Anticommuting sets for the cluster model in a field on an infinite decorated chain of three sites per cell

Each site has a spin ½ with Pauli matrices X, Y, Z, and a string is a product of these. H is the sum of h over all shifts of the site numbers by multiples of 3. Enclose the ground-state energy per cell, e₀, for
  (a) h = −Z₁Z₂X₄Z₅Z₆Z₇ − Z₁X₂Z₄ − Z₁X₃ − X₁ − X₂ − X₃
  (b) h = −Z₁Z₂X₄Z₅Z₆Z₇ − 4Z₁X₂Z₄ − 4Z₁X₃ − X₁ − X₂ − X₃
  (c) h = −Z₁Z₂X₄Z₅Z₆Z₇ − 2Z₁X₂Z₄ − 4Z₁X₃ − X₁ − 2X₂ − X₃
  (d) h = −3Z₁Z₂X₄Z₅Z₆Z₇ − 2Z₁X₂Z₄ − 3Z₁X₃ − X₁ − 2X₂ − 2X₃

Bounds are rounded outwards (lower ones down, upper ones up). Percentages come from the rounded numbers as printed.

(a) Giving each term its own lowest eigenvalue, e₀ ≥ −6. After averaging the state over shifts, a string and its shifts have the same mean. These terms anticommute:
  Z₁Z₂X₄Z₅Z₆Z₇ with X₁, X₂, X₅, X₆, X₇
  Z₁X₂Z₄ with X₁, X₄
  Z₁X₃ with X₁
A sum Σ aP of mutually anticommuting strings squares to Σ a², so it is at least −√(Σ a²). Splitting the terms into such groups,
  −X₁ − Z₁X₃ ≥ −√(1 + 1) = −√2
  −X₆ − Z₁Z₂X₄Z₅Z₆Z₇ ≥ −√(1 + 1) = −√2
  −X₂ − Z₁X₂Z₄ ≥ −2 (term by term)
and e₀ ≥ −2 − 2√2 ≥ −4.8285.

Putting a = ⟨P⟩ gives Σ⟨P⟩² ≤ 1 on any such set. These inequalities can be added with weights, even where the sets overlap. The weighted sets
  1 × {Z₁X₃, X₁}
  1 × {Z₁X₂Z₄, X₁}
  1 × {Z₁Z₂X₄Z₅Z₆Z₇, X₂}
  1 × {Z₁Z₂X₄Z₅Z₆Z₇, X₆}
add up to 2⟨Z₁Z₂X₄Z₅Z₆Z₇⟩² + ⟨Z₁X₂Z₄⟩² + ⟨Z₁X₃⟩² + 2⟨X₁⟩² + ⟨X₂⟩² + ⟨X₃⟩² ≤ 4. By Cauchy–Schwarz, with each squared coupling divided by its coefficient in that sum,
  ⟨h⟩² ≤ 4·(1/2 + 1 + 1 + 1/2 + 1 + 1) = 20,
so e₀ ≥ −2√5 ≥ −4.4722.

For an upper bound, take these blocks side by side (unnormalized, with Z = 1 on ↑), repeated every three sites:
  6|↑⟩ + |↓⟩ on site 1, with ⟨X₁⟩ = 12/37, ⟨Z₁⟩ = 35/37
  |↑⟩ + |↓⟩ on site 2, with ⟨X₂⟩ = 1, ⟨Z₂⟩ = 0
  |↑⟩ + |↓⟩ on site 3, with ⟨X₃⟩ = 1, ⟨Z₃⟩ = 0
A term's mean is the product of its parts' means in the blocks. This gives ⟨h⟩ = −(35/37)·(35/37) − 35/37 − 12/37 − 1 − 1 = −5702/1369 ≤ −4.1650.

Hence −4.4722 ≤ e₀ ≤ −4.1650, a gap of 7.4% of the trial energy's depth below the spectrum's mean (at 0). A ring of 12 sites gives −4.316 (uncertified).

(b) Term by term, e₀ ≥ −12. Grouping the terms,
  −X₁ − 4Z₁X₃ ≥ −√(1 + 16) = −√17
  −X₆ − Z₁Z₂X₄Z₅Z₆Z₇ ≥ −√(1 + 1) = −√2
  −X₂ − 4Z₁X₂Z₄ ≥ −5 (term by term)
and e₀ ≥ −5 − √2 − √17 ≥ −10.5374.

The weighted sets
  7 × {Z₁X₃, X₁}
  7 × {Z₁X₂Z₄, X₁}
  2 × {Z₁Z₂X₄Z₅Z₆Z₇, X₂}
  2 × {Z₁Z₂X₄Z₅Z₆Z₇, X₆}
add up to 4⟨Z₁Z₂X₄Z₅Z₆Z₇⟩² + 7⟨Z₁X₂Z₄⟩² + 7⟨Z₁X₃⟩² + 14⟨X₁⟩² + 2⟨X₂⟩² + 2⟨X₃⟩² ≤ 18. By Cauchy–Schwarz,
  ⟨h⟩² ≤ 18·(1/4 + 16/7 + 16/7 + 1/14 + 1/2 + 1/2) = 1485/14,
so e₀ ≥ −10.2991.

For an upper bound, take the state, repeated every three sites:
  |↑↑↑⟩ + |↑↑↓⟩ + |↓↑↑⟩ + |↓↑↓⟩ on sites 2, 4 and 6, with ⟨X₂⟩ = ⟨Z₄⟩ = ⟨X₆⟩ = ⟨X₂Z₄⟩ = ⟨Z₄X₆⟩ = 1, ⟨X₄⟩ = ⟨Z₂Z₄⟩ = ⟨Z₂X₄Z₆⟩ = 0
This gives ⟨h⟩ = −4 − 4 − 1 − 1 = −10.

Hence −10.2991 ≤ e₀ ≤ −10, a gap of 3.0% of the trial energy's depth below the spectrum's mean (at 0). A ring of 12 sites gives −10.206.

(c) Term by term, e₀ ≥ −11. Grouping the terms,
  −X₁ − 4Z₁X₃ ≥ −√(1 + 16) = −√17
  −2X₂ − Z₁Z₂X₄Z₅Z₆Z₇ ≥ −√(4 + 1) = −√5
  −X₃ − 2Z₁X₂Z₄ ≥ −3 (term by term)
and e₀ ≥ −3 − √5 − √17 ≥ −9.3592.

The weighted sets
  4 × {Z₁X₃, X₁}
  2 × {Z₁X₂Z₄, X₁}
  2 × {Z₁Z₂X₄Z₅Z₆Z₇, X₂}
  1 × {Z₁Z₂X₄Z₅Z₆Z₇, X₆}
add up to 3⟨Z₁Z₂X₄Z₅Z₆Z₇⟩² + 2⟨Z₁X₂Z₄⟩² + 4⟨Z₁X₃⟩² + 6⟨X₁⟩² + 2⟨X₂⟩² + ⟨X₃⟩² ≤ 9. By Cauchy–Schwarz,
  ⟨h⟩² ≤ 9·(1/3 + 4/2 + 16/4 + 1/6 + 4/2 + 1) = 171/2,
so e₀ ≥ −3√38/2 ≥ −9.2467.

For an upper bound, take these blocks side by side, repeated every three sites:
  |↑↑⟩ + |↑↓⟩ on sites 1 and 3, with ⟨X₁⟩ = ⟨X₁Z₃⟩ = 0, ⟨Z₁⟩ = ⟨X₃⟩ = ⟨Z₁X₃⟩ = 1
  |↑⟩ + |↓⟩ on site 2, with ⟨X₂⟩ = 1, ⟨Z₂⟩ = 0
This gives ⟨h⟩ = −2 − 4 − 2 − 1 = −9.

Hence −9.2467 ≤ e₀ ≤ −9, a gap of 2.7% of the trial energy's depth below the spectrum's mean (at 0). A ring of 12 sites gives −9.161.

(d) Term by term, e₀ ≥ −13. Grouping the terms,
  −X₁ − 3Z₁X₃ ≥ −√(1 + 9) = −√10
  −2X₆ − 3Z₁Z₂X₄Z₅Z₆Z₇ ≥ −√(4 + 9) = −√13
  −2X₂ − 2Z₁X₂Z₄ ≥ −4 (term by term)
and e₀ ≥ −4 − √10 − √13 ≥ −10.7679.

The weighted sets
  6 × {Z₁X₃, X₁}
  4 × {Z₁X₂Z₄, X₁}
  5 × {Z₁Z₂X₄Z₅Z₆Z₇, X₂}
  5 × {Z₁Z₂X₄Z₅Z₆Z₇, X₆}
add up to 10⟨Z₁Z₂X₄Z₅Z₆Z₇⟩² + 4⟨Z₁X₂Z₄⟩² + 6⟨Z₁X₃⟩² + 10⟨X₁⟩² + 5⟨X₂⟩² + 5⟨X₃⟩² ≤ 20. By Cauchy–Schwarz,
  ⟨h⟩² ≤ 20·(9/10 + 4/4 + 9/6 + 1/10 + 4/5 + 4/5) = 102,
so e₀ ≥ −√102 ≥ −10.0996.

For an upper bound, take the state, repeated every three sites:
  |↑↑↑⟩ + |↑↑↓⟩ + |↓↑↑⟩ + |↓↑↓⟩ on sites 2, 4 and 6, with ⟨X₂⟩ = ⟨Z₄⟩ = ⟨X₆⟩ = ⟨X₂Z₄⟩ = ⟨Z₄X₆⟩ = 1, ⟨X₄⟩ = ⟨Z₂Z₄⟩ = ⟨Z₂X₄Z₆⟩ = 0
This gives ⟨h⟩ = −2 − 3 − 2 − 2 = −9.

Hence −10.0996 ≤ e₀ ≤ −9, a gap of 12% of the trial energy's depth below the spectrum's mean (at 0). A ring of 12 sites gives −9.803.